Which solvable potential comes closest to a sum of two powers?

In the continuum in three dimensions, H = −∇² + V(r) (ħ = 1, mass ½), with V(r) = r^(3/2) − 4/√r. With n radial nodes, bound the levels (n = 0, ℓ = 3), (n = 3, ℓ = 0), (n = 0, ℓ = 6) and (n = 2, ℓ = 3) by pointwise comparison with solvable potentials. Errors, in brackets, are relative to the kinetic energy.

Bounds are rounded outwards (lower ones down, upper ones up). Errors and the gap come from the printed numbers.

Let U be V plus the centrifugal term. If U − W ≥ c everywhere, min–max puts each level above c plus W's level, and U − W ≤ c puts it below. Each c is proved in interval arithmetic, for rounded parameters. Only some of the forms tried are listed. On each side the last is the best, leaving aside any that barely improves on a simpler one. Errors are measured from the middle of the node count's interval.

For n = 0, ℓ = 3, U = r^(3/2) − 4/√r + 12/r², and a validated node count gives 4.4688 < E < 4.4689, with a kinetic energy near 3.44.
- The Coulomb form, W = s(s − 1)/r² − b/r, has the level −b²/(2n + 2s)². With s = 4 and b = 14.2: W = 12/r² − 14.2/r and U − W ≥ 7.019, tightest at r ≈ 2.2. Adding −(14.2/8)² ≈ −3.151 gives E ≥ 3.86 (18%).
- The Pöschl–Teller form, W = α²s(s − 1)/sinh²(αr) − α²b(b + 1) sech²(αr), has the level −α²(b − s − 2n)² if b > s + 2n. With α = 0.18, s = 3.7 and b = 25: W = 0.323676/sinh²(0.18r) − 21.06 sech²(0.18r) and U − W ≥ 19.1535, tightest at r ≈ 1.8 and 3.0. Adding −(0.18·21.3)² ≈ −14.6996 gives E ≥ 4.453 (0.46%).
- From below, the search found no gain from moving s away from 4 in the Coulomb form.
- The oscillator form, W = s(s − 1)/r² + b²r², has the level b(4n + 2s + 1). With s = 4 and b = 0.769: W = 12/r² + 0.591361r² and U − W ≤ −2.269, tightest at r ≈ 2.4. Adding 0.769·9 ≈ 6.921 gives E ≤ 4.66 (5.6%).
- The trigonometric Rosen–Morse form, W = s(s − 1)α²/sin²(αr) − bα cot(αr), has the level −b²/(2n + 2s)² + α²(n + s)² inside a wall at π/α. With α = 0.46, s = 4.92 and b = 13.1: W = 4.08100224/sin²(0.46r) − 6.026 cot(0.46r) and U − W ≤ 1.1521, tightest at r ≈ 1.7 and 2.9. Adding 2.2632² − (13.1/9.84)² ≈ 3.3497 gives E ≤ 4.502 (0.96%).
- From above, the search found no gain from moving s away from 4 in the oscillator form.
The gap is 1.4%. This is how far the two best curves lie from U:
r | 1.2 | 1.7 | 2.3 | 3 | 3.7
probability inside r | 2% | 13% | 48% | 86% | 98%
Pöschl–Teller, below | 0.1195 | 0.0015 | 0.0074 | 0.0001 | 0.0479
trigonometric Rosen–Morse, above | 0.2118 | 0.0019 | 0.0149 | 0.0014 | 0.1852

For n = 3, ℓ = 0, U = r^(3/2) − 4/√r, and a validated node count gives 7.995 < E < 7.996, with a kinetic energy near 5.00.
- Pöschl–Teller, with α = 0.26, s = 0.77 and b = 16.1: W = −0.01197196/sinh²(0.26r) − 18.610956 sech²(0.26r) and U − W ≥ 13.317, tightest at r ≈ 0.31 and 3.7. Adding −(0.26·9.33)² ≈ −5.885 gives E ≥ 7.43 (11%).
- Trigonometric Rosen–Morse, with α = 0.52, s = 1.92 and b = 7.94: W = 0.47763456/sin²(0.52r) − 4.1288 cot(0.52r) and U − W ≤ 3.07, tightest at r ≈ 0.56 and 4.0. Adding 2.5584² − (7.94/9.84)² ≈ 5.894 gives E ≤ 8.97 (19%).
- Oscillator, with s = 1 and b = 0.68: W = 0.4624r² and U − W ≤ −1.242, tightest at r ≈ 3.3. Adding 0.68·15 ≈ 10.200 gives E ≤ 8.96 (19%).

For n = 0, ℓ = 6, U = r^(3/2) − 4/√r + 42/r², and a validated node count gives 8.82927 < E < 8.82928, with a kinetic energy near 5.07.
- Coulomb, with s = 7 and b = 30.6: W = 42/r² − 30.6/r and U − W ≥ 13.05, tightest at r ≈ 3.2. Adding −(30.6/14)² ≈ −4.777 gives E ≥ 8.27 (11%).
- Pöschl–Teller, with α = 0.12, s = 6.64 and b = 49.6: W = 0.53927424/sinh²(0.12r) − 36.140544 sech²(0.12r) and U − W ≥ 35.39966, tightest at r ≈ 2.7 and 3.9. Adding −(0.12·42.96)² ≈ −26.57609 gives E ≥ 8.8235 (0.11%).
- Oscillator, with s = 7 and b = 0.676: W = 42/r² + 0.456976r² and U − W ≤ −1.182, tightest at r ≈ 3.4. Adding 0.676·15 ≈ 10.140 gives E ≤ 8.96 (2.6%).
- Trigonometric Rosen–Morse, with α = 0.32, s = 8.9 and b = 30.8: W = 7.199744/sin²(0.32r) − 9.856 cot(0.32r) and U − W ≤ 3.7302, tightest at r ≈ 2.7 and 4.0. Adding 2.848² − (30.8/17.8)² ≈ 5.1170 gives E ≤ 8.848 (0.37%).

For n = 2, ℓ = 3, U = r^(3/2) − 4/√r + 12/r², and a validated node count gives 9.7011 < E < 9.7012, with a kinetic energy near 5.51.
- Coulomb, with s = 4 and b = 25: W = 12/r² − 25/r and U − W ≥ 11.21, tightest at r ≈ 2.9. Adding −(25/12)² ≈ −4.3403 gives E ≥ 6.86 (52%).
- Pöschl–Teller, with α = 0.14, s = 3.7 and b = 39.2: W = 0.195804/sinh²(0.14r) − 30.886464 sech²(0.14r) and U − W ≥ 29.0867, tightest at r ≈ 1.5 and 4.4. Adding −(0.14·31.5)² ≈ −19.4481 gives E ≥ 9.638 (1.1%).
- Oscillator, with s = 4 and b = 0.663: W = 12/r² + 0.439569r² and U − W ≤ −0.973, tightest at r ≈ 3.6. Adding 0.663·17 ≈ 11.271 gives E ≤ 10.30 (11%).
- Trigonometric Rosen–Morse, with α = 0.38, s = 5.37 and b = 19.4: W = 3.38862036/sin²(0.38r) − 7.372 cot(0.38r) and U − W ≤ 3.771, tightest at r ≈ 1.5 and 4.4. Adding 2.8006² − (19.4/14.74)² ≈ 6.111 gives E ≤ 9.89 (3.4%).

By these comparisons, the step from (n = 0, ℓ = 3) up to (n = 3, ℓ = 0) is between 2.9 and 4.6, which proves their order.